A sum of squares for the cluster model in a field on an infinite chain with third-neighbour bonds

Each site has a spin ½ with Pauli matrices X, Y, Z, and a string is a product of these. H is the sum of h over all shifts of the site numbers. Enclose the ground-state energy per site, e₀, for
  (a) h = −Z₁Z₃X₄Z₅Z₇ − 2Y₁
  (b) h = −2Z₁Z₃X₄Z₅Z₇ − 3Y₁

Bounds are rounded outwards (lower ones down, upper ones up). Unless stated otherwise, percentages come from the rounded numbers as printed.

(a) Giving each term its own lowest eigenvalue, e₀ ≥ −3. The aim is to write the energy as a constant plus squares A†A, whose means cannot be negative. H is unchanged by shifts. Average the ground state over them, and write ≃ between operators that then have equal means. In A†A, two strings with real coefficients leave a cross term only if they commute, and a relative factor i reverses that. Take
  A₁ = 10 − 6Z₁Z₃X₄Z₅Z₇ − 10Y₅ + 3iZ₁Z₃Z₄Z₅Z₇ + 3iZ₂Z₄X₅X₆Z₈
    A₁†A₁ = 254 − 120Z₁Z₃X₄Z₅Z₇ − 200Y₅ − 36Y₄ + 60Z₁Z₃Z₄X₅Z₇ − 60Z₂Z₄Z₅X₆Z₈ ≃ 254 − 120Z₁Z₃X₄Z₅Z₇ − 236Y₁
Let W = A₁†A₁, and compare it with the energy term by term:
operator | coefficient in W | in 120h
Z₁Z₃X₄Z₅Z₇ | −120 | −120
Y₁ | −236 | −240
1 | 254 | 0
So 120h ≃ W − 254 − 4Y₁. As ⟨W⟩ ≥ 0 and no string's mean exceeds 1 in size, e₀ ≥ (−254 − 4)/120 = −2.15.

For an upper bound, take the state with Y₁ = Y₂ = 1, repeated every two sites. Only products of the fixed strings have nonzero means, so ⟨Z₁Z₃X₄Z₅Z₇⟩ = ⟨Z₂Z₄X₅Z₆Z₈⟩ = 0. The terms of h and of its shift by 1 give e₀ ≤ [−2 − 2]/2 = −2.

Hence −2.15 ≤ e₀ ≤ −2, a gap of 7.5% of the trial energy's depth below the spectrum's mean (at 0). A ring of 12 sites gives −2.051 (uncertified).

(b) Term by term, e₀ ≥ −5. Average as before. Take
  A₁ = 3 − 4Y₆ + 2Y₇ − 2Y₈ − 2iZ₁Z₃X₄Z₅X₇ + iZ₁Z₃X₄X₅Z₇ + iZ₂Z₄X₅X₆Z₈ − 2Z₁Z₂Z₃Y₄Y₅Z₆Z₇Z₈
    A₁†A₁ = 43 − 24Y₆ + 12Y₇ − 12Y₈ − 12Z₁Z₂Z₃Y₄Y₅Z₆Z₇Z₈ − 16Y₆Y₇ + 16Y₆Y₈ − 8Z₂Z₄X₅Z₆Z₈ − 8Y₇Y₈ − 8Z₁Z₃X₄Z₅Z₇ − 4Z₁Z₃X₄X₅X₇ + 4Z₂Z₄X₅X₆X₈ − 4Y₅Y₇ − 4Z₁Z₂Z₃Y₄Y₅X₆X₇Z₈ − 8Z₂Z₄X₅Z₆Y₇Z₈ + 4Z₁Z₃X₄Z₅Y₆Z₇ ≃ 43 − 24Y₁ − 12Z₁Z₂Z₃Y₄Y₅Z₆Z₇Z₈ − 24Y₁Y₂ + 12Y₁Y₃ − 16Z₁Z₃X₄Z₅Z₇ − 4Z₁Z₂Z₃Y₄Y₅X₆X₇Z₈ − 4Z₁Z₃X₄Z₅Y₆Z₇
  A₂ = 3 − 10Z₂Z₄X₅Z₆Z₈ − 2Y₇ + 2iZ₁Z₃X₄Z₅X₇ + 2iZ₂Z₄X₅X₆Z₈ − 6iZ₂X₄X₅Z₆Z₈ + 6iZ₂Z₄Z₅Z₆Z₈ + 4Z₁Z₂Z₃Y₄Y₅Z₆Z₇Z₈
    A₂†A₂ = 209 − 60Z₂Z₄X₅Z₆Z₈ − 12Y₇ + 24Z₁Z₂Z₃Y₄Y₅Z₆Z₇Z₈ + 24Z₂Z₄X₅Z₆Y₇Z₈ + 40Y₆ − 120Y₄ − 120Y₅ − 88Z₁Z₃X₄Z₅Z₇ + 8Z₁Z₂Z₃Y₄Y₅X₆X₇Z₈ − 24Y₄Y₆ − 24Y₅Y₆ − 16Z₁Z₃X₄Z₅Y₆Z₇ + 72Y₄Y₅ ≃ 209 − 148Z₁Z₃X₄Z₅Z₇ − 212Y₁ + 24Z₁Z₂Z₃Y₄Y₅Z₆Z₇Z₈ + 8Z₁Z₃X₄Z₅Y₆Z₇ + 8Z₁Z₂Z₃Y₄Y₅X₆X₇Z₈ − 24Y₁Y₃ + 48Y₁Y₂
Let W = 2A₁†A₁ + A₂†A₂:
operator | in W | in 90h
Z₁Z₃X₄Z₅Z₇ | 2·(−16) − 148 = −180 | −180
Y₁ | 2·(−24) − 212 = −260 | −270
Z₁Z₂Z₃Y₄Y₅Z₆Z₇Z₈ | 2·(−12) + 24 = 0 | 0
Y₁Y₂ | 2·(−24) + 48 = 0 | 0
Y₁Y₃ | 2·12 − 24 = 0 | 0
Z₁Z₂Z₃Y₄Y₅X₆X₇Z₈ | 2·(−4) + 8 = 0 | 0
Z₁Z₃X₄Z₅Y₆Z₇ | 2·(−4) + 8 = 0 | 0
1 | 2·43 + 209 = 295 | 0
So 90h ≃ W − 295 − 10Y₁. Thus e₀ ≥ (−295 − 10)/90 = −61/18 ≥ −3.3889.

For an upper bound, start from the state with Y₁ = Y₂ = 1, repeated every two sites. With c = cos θ and s = sin θ, U = exp(iθG/2) has U†PU = cP + i·sPG if P anticommutes with G. Apply U, with all its repeats, for
  G = Z₁Z₃Z₄Z₅Z₇, c₁ = 40/41, s₁ = 9/41
Only products of the fixed strings have nonzero means in the starting state, so ⟨Z₁Z₃X₄Z₅Z₇⟩ = s₁ = 9/41, ⟨Y₁⟩ = c₁⁴ = 2560000/2825761, ⟨Z₂Z₄X₅Z₆Z₈⟩ = 0, ⟨Y₂⟩ = c₁ = 40/41. The terms of h and of its shift by 1 give e₀ ≤ [−2·(9/41) − 3·(2560000/2825761) − 3·(40/41)]/2 ≤ −3.0418.

Hence −3.3889 ≤ e₀ ≤ −3.0418, a gap of 11% of the trial energy's depth below the spectrum's mean (at 0). A ring of 12 sites gives −3.138. Of the unrounded lower bound's slack in that ring, in shares rounded to add up, the squares in turn hold 53%, 45%, and the leftover terms 2%.